A bulk donor with Weyl spin–orbit coupling, in a Zeeman field

In effective atomic units, H = ½p² + σ·p − 0.2σ_z − 1/r, with Pauli matrices σ. Enclose E, the second level with J_z = L_z + σ_z/2 = 1/2, in the 3D continuum.

Bounds are rounded outwards (lower ones down, upper ones up), and each ε up to which W ≥ 0 is proved is rounded down. Gaps and percentages come from the printed numbers.

Without the attraction, H₀ has the lowest band ½p² − √(p_x² + p_y² + (p_z − 0.2)²). At its minimum the spin lies along the field, and the energy is E₀ = −1²/2 − 0.2 = −0.7.

Giving 0.165p² to the attraction puts its second level in this sector, n = 2, at −0.125/0.33. Then the band of H₀ − 0.165p² starts at −1²/1.34 − 0.2 = −317/335. Together, E ≥ −1.3251.

To prove E ≥ ε, show that H − ε has at most one negative eigenvalue. For a share t of the kinetic energy, write H − ε = [t(p² + λ²)/2 − 1/r] + W. The bracket is diagonal in the Sturmians, which are Coulomb functions with the common exponent λ and ⟨1/r⟩ = 1, here times i^ℓ. Its entries are tλn − 1, with n = radial nodes + ℓ + 1, so only the first few are negative. If W ≥ 0, then W ≥ WP(PWP)⁻¹PW for any projector P (Aronszajn), and with P on a few Sturmians that leaves a finite matrix.

Now P takes all Sturmians with n ≤ N. The upper bound is Rayleigh–Ritz's in the same shells, with its own λ, and both are checked in interval arithmetic.
N | functions | λ | t | lower | upper | gap/binding | seconds, given λ
2 | 4 | 1.5 | 0.27 | −1.19 | −0.32 | 2.9 | 0.009
3 | 9 | 1.5 | 0.22 | −1.089 | −0.916 | 0.57 | 0.009
5 | 25 | 1.2 | 0.23 | −1.015 | −0.9956 | 0.064 | 0.01
7 | 49 | 1.2 | 0.223 | −1.00546 | −1.00368 | 0.0058 | 0.02
10 | 100 | 1.2 | 0.22 | −1.004578 | −1.004532 | 1.5e-4 | 0.02
14 | 196 | 1.2 | 0.22 | −1.00455572 | −1.00455544 | 9.2e-7 | 0.04
The binding energy obeys 0.30455544 ≤ E₀ − E ≤ 0.30455572, and relative gaps use its lower end. The earlier lower bound falls short of the best upper one by 105% (shared kinetic energy).

Keeping only the lowest angular momenta, at N = 10 and the same λ, with t searched afresh:
max ℓ | its weight in ψ at N = 14 (uncertified) | lower | upper
0 | 0.0196 | −1.37 | −0.32
1 | 0.3864 | −1.15 | −0.87
2 | 0.4626 | −1.060 | −0.963
3 | 0.1158 | −1.0122 | −0.9992
4 | 0.0143 | −1.00513 | −1.00400

At N = 10 and λ = 1.2, a small t leaves more Sturmians with tλn < 1, and a large t makes W ≥ 0 fail sooner:
t | 1/(tλ) | W ≥ 0 is proved up to ε = | lower
0.02 | 41.7 | −0.7247 | none found
0.06 | 13.9 | −0.7752 | none found
0.1 | 8.33 | −0.8276 | −1.00494
0.22 | 3.79 | −0.9995 | −1.004578
0.44 | 1.89 | −1.4097 | −1.410

The best Ritz function's moments (uncertified) are ⟨1/r⟩ ≈ 0.511, ⟨r⟩ ≈ 2.44, ⟨σ·p⟩ ≈ −1.26 and ⟨σ_z⟩ ≈ 0.589.

Other levels, bounded the same way:
sector | level | lower | upper | level − E ≥ | ≤
J_z = −1/2 | 1 | −1.34059 | −1.34058 | −0.33604 | −0.33602
J_z = 3/2 | 1 | −1.02668 | −1.02666 | −0.02213 | −0.02210
J_z = −3/2 | 1 | −0.94220 | −0.94216 | 0.06235 | 0.06240
J_z = 1/2 | 1 | −1.53204 | −1.53203 | −0.52749 | −0.52747

Varying the Zeeman field:
Zeeman field | E₀ | binding at least | at most
0 | −0.5 | 0.43162 | 0.43163
0.1 | −0.6 | 0.35540 | 0.35542
0.2 | −0.7 | 0.30455 | 0.30456
0.4 | −0.9 | 0.24717 | 0.24718
0.8 | −1.3 | 0.19947 | 0.19948